The saturation field of the spin-1 Heisenberg J₁–J₂ chain with biquadratic exchange

Each site n ∈ ℤ has a spin Sₙ of length 1 (ħ = 1), and

H = H₀ − h Sᶻ_total, with H₀ = Σₙ [Sₙ·Sₙ₊₁ + Sₙ·Sₙ₊₂ − 2 [(Sₙ·Sₙ₊₁)² + (Sₙ·Sₙ₊₂)²]].

Bracket h_sat, the least h at which the polarized state is a ground state.

Bounds, and their ratios to the one-magnon threshold h₁, are rounded outwards (lower ones down, upper ones up). Those ratios and the excesses come from the printed numbers.

The polarized state has ⟨H₀⟩ = 2 × 1 − 2 × 2 × 1 = −2 per site. A magnon (one spin lowered by a step) of momentum k costs h + T(k), with T(k) = −4 + 2 cos k + 2 cos 2k.

With u = cos k, h + T = h + 4u² + 2u − 6. This is h at k = 0 and h − 4 at k = π. Over all k, the largest root in h occurs at cos k = −1/4. Below it a magnon lowers the energy, so h_sat ≥ h₁ = 6.25, where h + T = 4(u + 0.25)².

N magnons that change H₀ by E prove h_sat ≥ −E/N. A site named twice is lowered twice. On Bloch sums of the magnon pairs S₁S₁, S₁S₂, S₁S₃ and S₁S₄ with momentum 0, H₀ changes by [[−24, 6, 6, 0], [6, −7, 2, 2], [6, 2, −9, 2], [0, 2, 2, −8]], with lowest level at most −27.4342, so h_sat ≥ 13.7171, above h₁. Each row below limits the span from the first magnon to the last, in sites, which cramps the larger N.

N | greatest span | states | momentum | mean span | h_sat ≥ | above h₁?
2 | 48 | 49 | 0 | 0.2 | 13.7231 | yes
3 | 24 | 324 | 0.58π | 12.2 | 11.1647 | yes
4 | 12 | 430 | 0 | 7.1 | 13.3682 | yes
5 | 8 | 378 | 0.61π | 6.4 | 10.7456 | yes
6 | 6 | 216 | 0 | 5.1 | 10.4641 | yes

The two magnons favour S₁S₁ (85.5%), S₁S₃ (8.0%) and S₁S₂ (6.2%), with the rest spread over other configurations.

From above, H is the sum of the translates of

K = (1/2) (S₁·S₂ + S₂·S₃) + S₁·S₃ − (S₁·S₂)² − (S₂·S₃)² − 2 (S₁·S₃)² − h[(1/3) (Sᶻ₁ + Sᶻ₂ + Sᶻ₃)],

whose polarized state lies below all its states with 1, 2, 3 and 4 magnons beyond h ≈ 7.500, 16.6342, 11.089 and 8.317 respectively (no larger number needs more than the highest of these), so h_sat ≤ 16.635. Longer runs of sites, and added terms that cancel between translates, give these upper bounds:

cluster | equal shares | best terms added | excess over 13.7231 | time
S₁S₂S₃ | 16.635 | 15.024 | 9.5% | 0.06 s
S₁…S₄ | 15.153 | 14.394 | 4.9% | 0.1 s
S₁…S₅ | 16.021 | 13.931 | 1.5% | 0.4 s

So 13.7231 ≤ h_sat ≤ 13.931, which is 2.1 to 2.3 times h₁. The lower bound comes from the row with N = 2 and greatest span 48, and the upper from the row S₁…S₅, by separate certificates that are not printed.

With coupling g on (Sₙ·Sₙ₊₁)² + (Sₙ·Sₙ₊₂)², and 2, 3 and 4 magnons kept within spans of only 32, 16 and 10 sites, which can understate or hide their binding:

g | h₁ | reached at | from 2 to 4 magnons | best upper bound on S₁…S₅
−0.5 | 6.25 | cos k = −1/4 | 7.1335 (N = 2) | 7.3532
−1 | 6.25 | cos k = −1/4 | 9.2767 (N = 2) | 9.5034
−3 | 6.25 | cos k = −1/4 | 18.2047 (N = 2) | 18.4013
−4 | 6.25 | cos k = −1/4 | 22.6954 (N = 2) | 22.8856
−6 | 6.25 | cos k = −1/4 | 31.6859 (N = 2) | 31.8690